Ground-state bootstrap of a Kerr oscillator and one linear mode with one- and two-photon driving

Bosonic modes a and b have, with no cut-off on the number of quanta,
  H = a†²a² − 2a†a − (a†² + a²) + 4b†b − 2(b† + b) − 0.25(a†b + b†a).
Bound its lowest eigenvalue E₀ on both sides.

Bounds, including derived ones, are rounded outwards (lower ones down, upper ones up). Widths and growth factors come from the printed numbers, and keep two significant digits.

Means are taken in a ground state, averaged over complex conjugation, so they are real. The equations of motion are
  [a, H] = 2a†a² − 2a† − 2a − 0.25b
  [b, H] = −0.25a + 4b − 2
Stationarity, ⟨[O, H]⟩ = 0, gives
  O = a: 2⟨a†a²⟩ − 4⟨a⟩ − 0.25⟨b⟩ = 0
  O = b: −0.25⟨a⟩ + 4⟨b⟩ − 2 = 0
  O = a²: 4⟨a†a³⟩ − 2⟨a²⟩ − 4⟨a†a⟩ − 0.5⟨ab⟩ − 2 = 0
  O = a†b: −2⟨a†b†a²⟩ − 0.25⟨a†a⟩ + 2⟨ab⟩ + 6⟨b†a⟩ + 0.25⟨b†b⟩ − 2⟨a⟩ = 0
  O = ab: 2⟨a†a²b⟩ − 0.25⟨a²⟩ + 2⟨ab⟩ − 2⟨b†a⟩ − 0.25⟨b²⟩ − 2⟨a⟩ = 0
No operator lowers the ground energy, so ⟨O†[H, O]⟩ ≥ 0:
  O = a: −2⟨a†²a²⟩ + 2⟨a²⟩ + 2⟨a†a⟩ + 0.25⟨b†a⟩ ≥ 0
  O = a†: 2⟨a†²a²⟩ − 2⟨a²⟩ + 2⟨a†a⟩ − 0.25⟨b†a⟩ − 2 ≥ 0
  O = b: 0.25⟨b†a⟩ − 4⟨b†b⟩ + 2⟨b⟩ ≥ 0
  O = b†: −0.25⟨b†a⟩ + 4⟨b†b⟩ − 2⟨b⟩ + 4 ≥ 0
  O = a†a: 4⟨a²⟩ + 0.25⟨b†a⟩ ≥ 0
  O = a†b: 2⟨a†²b†a²b⟩ + 0.25⟨a†b†a²⟩ − 2⟨b†a²b⟩ − 2⟨a†b†ab⟩ − 0.25⟨b†²ab⟩ + 2⟨a†ab⟩ + 0.25⟨b†a⟩ − 6⟨b†b⟩ + 2⟨b⟩ ≥ 0

For a short certificate, H equals −5.77 + v†Gv, where the positive pivots of G's Gaussian elimination show that it is a sum of squares:
  v = (a², b, a†a, a†², a, a†, 1), G = [0.34357, 0, 0.1158, 0, −0.0617, 0.0453, −0.9022; 0, 4, 0, 0, −0.25, 0, −2; 0.1158, 0, 0.6336, −0.1158, 0.21416, −0.1924, −1.464; 0, 0, −0.1158, 0.02283, −0.0453, 0.03994, 0.2254; −0.0617, −0.25, 0.21416, −0.0453, 0.12262, −0.0916, −0.174; 0.0453, 0, −0.1924, 0.03994, −0.0916, 0.08046, 0.28652; −0.9022, −2, −1.464, 0.2254, −0.174, 0.28652, 5.64388], pivots ≈ 0.34, 4.0, 0.59, 2.8×10⁻⁴, 0.0023, 8.9×10⁻⁴, 0.0084
So E₀ ≥ −5.77.

By themselves, squares O†O with O above weight 2 add nothing, since their leading terms can't cancel. They count in the rows that impose both ⟨O†O⟩ ≥ 0 and ⟨O†[H, O]⟩ ≥ 0. The weights are 1 for a and 2 for b. The table has the least and greatest ⟨H⟩ that the constraints allow, for all O up to a weight, from exactly checked semidefinite duals. The width between them is relative to 0.247, the best upper bound's gain over the best coherent state, whose energy is about −5.387.

constraints | free moments | lower | upper | width | seconds
squares only | 16 | −5.757 | none | — | 0.01
both, weight 2 | 14 | −5.757 | −2.491 | 13 | 0.03
both, weight 3 | 33 | −5.634274 | −4.899 | 3.0 | 0.1
both, weight 4 | 60 | −5.634199317 | −5.587 | 0.19 | 0.5
both, weight 5 | 102 | −5.634199315 | −5.634199314 | 4.0×10⁻⁹ | 4

A trial state with 30 oscillator states a mode gives E₀ ≤ −5.634199314. With constraints left out at weight 4, each bound's distance from the opposite end of the best interval, [−5.634199315, −5.634199314], grows by the factor in brackets:

restriction | lower | upper
O above weight 2 only annihilates | −5.6428 (×2.9×10⁶) | −4.734 (×19)
O above weight 2 has at most one creation operator | −5.6342005 (×400) | −5.209 (×9.0)
no O above weight 2 mixes modes | −5.634233 (×11000) | −4.921 (×15)
⟨O†[H, O]⟩ ≥ 0 only to weight 3, stationarity kept | −5.63419967 (×120) | −5.053 (×12)
⟨O†O⟩ only to weight 3 | −5.6342069 (×2500) | −4.917 (×15)

With ⟨H⟩ at most the trial state's energy, the constraints bound other means, beside uncertified values.

mean of | certified at weight 4 | an optimum with squares only
a†a | [2.22580, 2.22581] | 2.27
b†b | [0.35014, 0.35015] | 0.33
a†²a² | [4.11094, 4.11096] | 3.96
a† + a | [2.93366, 2.93367] | 2.43
a†² + a² | [3.89238, 3.89239] | 3.84
a†b + b†a | [1.74016, 1.74017] | 1.49
a†b† + ab | [1.72380, 1.72381] | 1.46
a†b†ab | [0.77037, 0.77038] | not fixed

The best coherent state, rounded to a = 1.4 and b = 0.6, gives E₀ ≤ −5.378. The ratio ⟨a†²a²⟩/⟨a†a⟩² is in [0.8297, 0.8298], so the number distribution is narrower than Poisson's. The variance of a + a† is in [0.7375, 0.7377], below the vacuum's 1. The covariance of a†a and b†b is negative, in [−0.008998, −0.008961].